Γ₈⊗(e + t₂) Jahn–Teller model with anharmonicity: which of two sectors lies lower

An electronic quartet is coupled to five degenerate vibrations aᵢ through Hermitian 4×4 matrices with ΓᵢΓₖ + ΓₖΓᵢ = 2δᵢₖ. Their number of quanta, N = Σaᵢ†aᵢ, has no cut-off, and in units of one quantum
H = N + 0.5N(N − 1) + 0.6ΣᵢΓᵢ(aᵢ + aᵢ†).
E₁ is the lowest energy among the states that H connects to a state with no quanta, and E₂ the same for a state of one quantum that ΣΓᵢaᵢ annihilates. Enclose E₂ − E₁.

Bounds, which may include a small safety margin, are rounded outwards (lower ones down, upper ones up), and pivots are rounded down. Gaps come from the printed numbers.

First sector. With A = ΣΓᵢaᵢ, anticommutation gives AA† + A†A = 2N + 5. So repeated A† generates a chain from N = 0, along which A†A takes the values 0, 5, 2, 7, 4, …. In this chain d(n) = ⟨n|H|n⟩ and β(n) = ⟨n−1|H|n⟩², counting sites from 0.
d(2j) = 2j + 0.5(2j)(2j−1) = 2j² + j, β(2j) = 0.36(2j).
d(2j+1) = (2j+1) + 0.5(2j+1)(2j) = 2j² + 3j + 1, β(2j+1) = 0.36(2j+5).
Thus d = 0, 1, 3, 6, 10, 15, 21, 28, … and β = 0, 1.8, 0.72, 2.52, 1.44, 3.24, 2.16, 3.96, ….

Second sector. The other chain is built likewise from N = 1, along which A†A takes the values 0, 7, 2, 9, 4, ….
d(2j) = (2j+1) + 0.5(2j+1)(2j) = 2j² + 3j + 1, β(2j) = 0.36(2j).
d(2j+1) = (2j+2) + 0.5(2j+2)(2j+1) = 2j² + 5j + 3, β(2j+1) = 0.36(2j+7).
Thus d = 1, 3, 6, 10, 15, 21, 28, 36, … and β = 0, 2.52, 0.72, 3.24, 1.44, 3.96, 2.16, 4.68, ….

In the first sector, ψ = (50, −37, 9, −2) has Σψ² = 3954 and Σdψ² = 1369 + 243 + 24 = 1636, and the links subtract 2(1850√1.8 + 333√0.72 + 18√2.52) ≥ 5586.3, so ⟨H⟩ ≤ (1636 − 5586.3)/3954 ≤ −0.999. For any weight q > 0, a link can lower the energy by at most qψ(n)² + (β/q)ψ(n−1)², by a completed square. So H ≥ diag R, with R(n) = d(n) − q(n) − β(n+1)/q(n+1) and q(0) = 0. In the second sector, q(2j) = 2.5(2j) and q(2j+1) = 2j+7 give
R(2j) = 2j² + 3j + 1 − 2.5(2j) − 0.36 = 2j² − 2j + 0.64,
R(2j+1) = 2j² + 5j + 3 − (2j+7) − 0.144 = 2j² + 3j − 4.144.
Beyond site 3, R(n) ≥ R(4) = 4.64 ≥ x = 0.091, so there the pivots of H − x, eliminated inwards by p(n) = d(n) − x − β(n+1)/p(n+1), are at least q(n). From q(4) = 10, rounding down:
p(3): 9.909 − 1.44/10 → 9.765
p(2): 5.909 − 3.24/9.765 → 5.577
p(1): 2.909 − 0.72/5.577 → 2.779
p(0): 0.909 − 2.52/2.779 → 0.002
All are positive, so E₂ ≥ 0.091 > −0.999 ≥ E₁.

Conversely, for E₂, ψ = (50, −29, 4, −1) has Σψ² = 3358 and Σdψ² = 2500 + 2523 + 96 + 10 = 5129, and the links subtract 2(1450√2.52 + 116√0.72 + 4√3.24) ≥ 4814.8, so ⟨H⟩ ≤ (5129 − 4814.8)/3358 ≤ 0.094. For E₁, q(2j) = 0.9(2j) and q(2j+1) = 0.9(2j+5) give
R(2j) = 2j² + j − 0.9(2j) − 0.4 = 2j² − 0.8j − 0.4,
R(2j+1) = 2j² + 3j + 1 − 0.9(2j+5) − 0.4 = 2j² + 1.2j − 3.9.
Beyond site 3, R(n) ≥ R(4) = 6 ≥ x = −1.001, and from q(4) = 3.6:
p(3): 7.001 − 1.44/3.6 → 6.601
p(2): 4.001 − 2.52/6.601 → 3.619
p(1): 2.001 − 0.72/3.619 → 1.802
p(0): 1.001 − 1.8/1.802 → 0.002
Hence 1.09 ≤ E₂ − E₁ ≤ 0.094 + 1.001 = 1.095.

With more digits, and the two gaps' sum relative to the splitting of about 1.09:
last site kept | E₁ | E₂ | both gaps/splitting | decided | time
1 | [−1.08, −0.93] | [0.089, 0.124] | 0.17 | yes | 6 ms
2 | [−1.0001, −0.9930] | [0.0927, 0.0947] | 0.0083 | yes | 6 ms
3 | [−0.99965, −0.99923] | [0.092869, 0.092897] | 4.1e-4 | yes | 7 ms
4 | [−0.9993669, −0.9993618] | [0.09287768, 0.09287814] | 5.1e-6 | yes | 6 ms
So 1.0922394 ≤ E₂ − E₁ ≤ 1.0922451 from the last row, against 1 without the coupling. The last row's upper states have ⟨N⟩ ≈ 0.391, against ⟨N⟩ ≈ 1.26 (uncertified).

With the couplings scaled by λ:
λ | E₂ − E₁
0.25 | [1.027, 1.028]
0.5 | [1.067, 1.068]
0.75 | [1.088, 1.089]
1 | [1.092, 1.093]
1.25 | [1.083, 1.084]
1.5 | [1.068, 1.069]
2 | [1.030, 1.031]